Two-electron density-matrix bounds for triplet MgP⁻ at 2.9 Å, (8e, 8o)

The bond is stretched from 2.40 to 2.9 Å. H is the Coulomb Hamiltonian of 8 electrons in the 8 natural orbitals of a ³B₁ CASSCF/cc-pVDZ solution, with 10 inner orbitals (6 a₁, 2 b₁, 2 b₂) kept full. This finite model is defined by its integrals in double precision, and its lower bounds say nothing about the continuum.

Orbitals (C2v labels; main atomic weights; outer means beyond the valence shells):
1 (a₁): P 3sσ
2 (a₁): σ; Mg 3s 70%, P 3p 25%
3 (b₂): π; P 3p 87%, Mg 3p 12%
4 (a₁): nonbonding σ; P 3p 63%, Mg 3s 19%
5 (b₁): P 3pπ
6 (b₂): π*; Mg 3p 84%, P 3p 13%
7 (a₁): σ*; Mg 3p 77%, P 3p 11%
8 (b₁): outer P dπ

The determinant Φ with occupations |22211000⟩ and unpaired spins up lies at −540.2932 hartree. E is H's lowest triplet eigenvalue, in millihartree (mEh) from there, and −E will be called the correlation energy. How closely does each positivity condition bound E, and what does it forbid?

Energy bounds are rounded outwards (lower ones down, upper ones up). The gaps and percentages that follow come from the printed numbers, and are rounded down where marked ≥.

⟨H⟩ is linear in the one- and two-electron density matrices (the moments), so its minimum under conditions that every state obeys is a lower bound, here certified in interval arithmetic. The minimizing moments are called the optimum. With annihilators a, occupations n = a†a and their total N, ⟨B†B⟩ ≥ 0 for any linear combination B of monomials aa (D), a†a† (Q) or a†a (G). For aaa (T1) or a†aa (T2), the three-electron terms cancel in ⟨B†B + BB†⟩ ≥ 0. With S_z = S = 1, the sum rules are ⟨X(N↑ − 5)⟩ = ⟨X(N↓ − 3)⟩ = ⟨XS₊⟩ = 0 for X = 1 or a†a. They fix 10 ↑↑, 15 ↑↓ and 3 ↓↓ electron pairs, and 3, 15 and 10 hole pairs. The 876 distinct moments fill blocks of these sizes.
operators | A₁ | A₂ | B₁ | B₂
D, Q, ΔS_z = 0 | 24 | 8 | 16 | 16
D, Q, ΔS_z = ±1 | 8 | 4 | 8 | 8
G, ΔS_z = 0 | 48 | 16 | 32 | 32
G, ΔS_z = ±1 | 24 | 8 | 16 | 16
T1, ΔS_z = ±1/2 | 64 | 48 | 56 | 56
T1, ΔS_z = ±3/2 | 12 | 16 | 14 | 14
T2, ΔS_z = ±1/2 | 224 | 144 | 184 | 184
T2, ΔS_z = ±3/2 | 64 | 48 | 56 | 56

H couples Φ by V = 61 mEh to a function with occupations |21121100⟩ that lies Δ = 244 above it, so those two alone reach about Δ/2 − √(V² + Δ²/4) = −14. Full CI (592 ³B₁ functions) gives a state Ψ with the leading weights |22211000⟩ 0.879, |21121100⟩ 0.031, |21211010⟩ 0.019, |22111100⟩ 0.014, |22011200⟩ 0.014, |20211200⟩ 0.0064 and occupations 1.985, 1.909, 1.908, 1.028, 0.999, 0.109, 0.048, 0.013. Another triplet lies only about 2.7 mEh higher, so an optimum may resemble a mixture of states more than Ψ. Ψ proves E ≤ −57.040 and is numerically exact, so a lower bound's gap to that is its own slack. Among cheaper upper bounds, CISD (91 functions) gives −52.2, CISDT (288 functions) gives −55.89 and CISDTQ (502 functions) gives −56.988, with excitations counted by orbital occupations.

In the ladder, Pauli caps each spin orbital at one electron. An eigenvalue is the least value of a condition's mean square over B with coefficients of norm 1, and the last column has those below −10⁻⁵ of the next two conditions, at each optimum.
conditions | E ≥ | gap | gap over −E | seconds | eigenvalues
D | −2661 | 2603.96 | 4565% | 0.4 | Q −2.9, G −12
D+Pauli | −1676 | 1618.96 | 2838% | 0.4 | Q −1.0, G −4.7
DQ | −433 | 375.96 | 659% | 0.3 | G −1.4, T1 −0.41
DG | −86.8 | 29.76 | 52% | 0.5 | Q −0.062, T1 −0.063
DQG | −75.49 | 18.45 | 32% | 0.6 | T1 −0.020, T2 −0.031
DQG+T1 | −65.46 | 8.42 | 15% | 1.0 | T2 −0.0079
DQG+T2 | −58.234 | 1.194 | 2.1% | 6.5 | T1 −0.0018
DQG+T1+T2 | −58.156 | 1.116 | 2.0% | 7.5 | –

D alone lets orbital 1 [P 3sσ] hold 3.71 electrons, and Pauli closes 38% of the D gap.

The D+Pauli optimum violates Q, for example on orbitals 1 [P 3sσ] and 3 [π]. For B = a†₁↓a†₃↑, B†B = (1−n₁↓)(1−n₃↑) = 1 − n₁↓ − n₃↑ + n₁↓n₃↑ has the mean 0.001 in Ψ, but −0.847 in that optimum. In all, Q closes 77% of the D+Pauli gap. Imposing this inequality alone gives E ≥ −1663, or 1.0% of the gain from Q. All of Q on these 2 orbitals gives E ≥ −1634, or 3.4% of that gain.

The DQ optimum violates G, for example on orbitals 3 [π] and 6 [π*]. Take B₁ = a†₆↑a₃↓ and B₂ = a†₃↑a₆↓.
rounded mean of | Ψ | DQ
B₁†B₁ = n₃↓(1−n₆↑) = n₃↓ − n₃↓n₆↑ | 0.918 | 0.014
B₂†B₂ = (1−n₃↑)n₆↓ = n₆↓ − n₃↑n₆↓ | 0.019 | −0.079
B₁†B₂ = a†₃↓a₆↑a†₃↑a₆↓ = −a†₃↑a†₃↓a₆↓a₆↑ | 0.116 | 0.236
The last column's −0.079 for B₂ is already impossible, and the cross term makes it worse. For B = B₁ − B₂, ⟨B†B⟩ = 0.014 − 0.079 − 2×0.236 = −0.537, against 0.705 in Ψ. In all, G closes 95% of the DQ gap. Imposing this 2×2 block alone gives E ≥ −431, or 0.6% of the gain from G. All of G on these 2 orbitals gives E ≥ −429, or 1.1% of that gain.

The DG optimum violates Q, for example on orbital 5 [P 3pπ]. For B = a†₅↑a†₅↓, B†B = (1−n₅↑)(1−n₅↓) = 1 − n₅↑ − n₅↓ + n₅↑n₅↓ has the mean 0.005 in Ψ, but −0.010 in that optimum. In all, Q closes 38% of the DG gap. Imposing this inequality alone gains next to nothing.

The DQG optimum violates T1, for example on orbitals 2 [σ], 3 [π], 4 [nonbonding σ] and 6 [π*]. Take B₁ = a₆↓a₆↑a₄↓ and B₂ = a₆↑a₃↓a₂↓ (braces are anticommutators).
rounded mean of | Ψ | DQG
{B₁†, B₁} = n₄↓n₆↑n₆↓ + (1−n₄↓)(1−n₆↑)(1−n₆↓) = 1 − n₄↓ − n₆↑ − n₆↓ + n₄↓n₆↑ + n₄↓n₆↓ + n₆↑n₆↓ | 0.904 | 0.646
{B₂†, B₂} = n₂↓n₃↓n₆↑ + (1−n₂↓)(1−n₃↓)(1−n₆↑) | 0.015 | −0.002
{B₁†, B₂} = −[n₆↑ + (1−n₆↑)]a†₄↓a†₆↓a₃↓a₂↓ = −a†₄↓a†₆↓a₃↓a₂↓ | 0.103 | 0.076
The last column's −0.002 for B₂ is already impossible, and the cross term makes it worse. For B = B₁ − 6B₂, ⟨B†B + BB†⟩ = 0.646 − 36×0.002 − 12×0.076 = −0.338, against 0.208 in Ψ. In all, T1 closes 54% of the DQG gap. Imposing this 2×2 block alone gives E ≥ −75.45, or 0.4% of the gain from T1. All of T1 on these 4 orbitals gives E ≥ −75.07, or 4.2% of that gain.

The DQG optimum violates T2, for example on orbitals 3 [π], 6 [π*] and 7 [σ*]. For B = a†₇↑a₆↓a₃↓, {B†, B} = n₃↓n₆↓(1−n₇↑) + (1−n₃↓)(1−n₆↓)n₇↑ = n₇↑ + n₃↓n₆↓ − n₃↓n₇↑ − n₆↓n₇↑ has the mean 0.009 in Ψ, but −0.006 in that optimum. In all, T2 closes 94% of the DQG gap. Imposing this inequality alone gives E ≥ −75.46, or 0.2% of the gain from T2. All of T2 on these 3 orbitals gives E ≥ −75.43, or 0.3% of that gain.

The DQG+T1 optimum violates T2, for example on orbitals 3 [π], 5 [P 3pπ], 6 [π*] and 8 [outer P dπ]. Take B₁ = a†₃↓a₈↑a₆↑ and B₂ = a†₅↓a₈↑a₅↑.
rounded mean of | Ψ | DQG+T1
{B₁†, B₁} = (1−n₃↓)n₆↑n₈↑ + n₃↓(1−n₆↑)(1−n₈↑) = n₃↓ − n₃↓n₆↑ − n₃↓n₈↑ + n₆↑n₈↑ | 0.9084 | 0.6028
{B₂†, B₂} = n₅↑(1−n₅↓)n₈↑ + (1−n₅↑)n₅↓(1−n₈↑) | 0.0143 | 0.0099
{B₁†, B₂} = −[n₈↑ + (1−n₈↑)]a†₅↓a†₆↑a₅↑a₃↓ = −a†₅↓a†₆↑a₅↑a₃↓ | 0.0948 | 0.0858
In the last column the cross term's size exceeds the Cauchy–Schwarz limit √(0.6028×0.0099) = 0.0773. For B = B₁ − 6B₂, ⟨B†B + BB†⟩ = 0.6028 + 36×0.0099 − 12×0.0858 = −0.0704, against 0.2856 in Ψ. In all, T2 closes 87% of the DQG+T1 gap. Imposing this 2×2 block alone gives E ≥ −65.44, or 0.3% of the gain from T2. All of T2 on these 4 orbitals gives E ≥ −65.42, or 0.5% of that gain.

The optima's moments, here and above, are uncertified. In this selection, n with no arrow counts both spins, and S is an orbital's spin.
rounded mean of | Ψ | DQG+T1+T2 | DQG+T1 | DQG | DQ
n₁ | 1.985 | 1.984 | 1.982 | 1.974 | 1.723
n₂ | 1.909 | 1.907 | 1.900 | 1.899 | 1.155
n₃ | 1.908 | 1.832 | 1.584 | 1.554 | 1.104
n₄ | 1.028 | 1.088 | 1.294 | 1.274 | 1.156
n₅ | 0.999 | 1.005 | 1.037 | 1.064 | 1.077
n₆ | 0.109 | 0.118 | 0.131 | 0.145 | 0.888
n₇ | 0.048 | 0.052 | 0.055 | 0.068 | 0.666
n₈ | 0.013 | 0.014 | 0.018 | 0.023 | 0.231
a†₆↑a†₆↓a₃↓a₃↑ | −0.116 | −0.110 | −0.090 | −0.100 | −0.236
a†₆↑a†₆↓a₂↓a₂↑ | −0.076 | −0.077 | −0.088 | −0.102 | −0.090
a†₇↑a†₇↓a₂↓a₂↑ | −0.070 | −0.072 | −0.079 | −0.094 | −0.091
S₄·S₅ | 0.226 | 0.208 | 0.146 | 0.136 | −0.072
S₃·S₆ | −0.020 | −0.018 | −0.011 | −0.005 | 0.185

So −58.156 ≤ E ≤ −57.040. CISD provably holds at least 52.2/75.49 ≥ 69.1% of the correlation energy by DQG, and 52.2/58.156 ≥ 89.7% by DQG+T1+T2.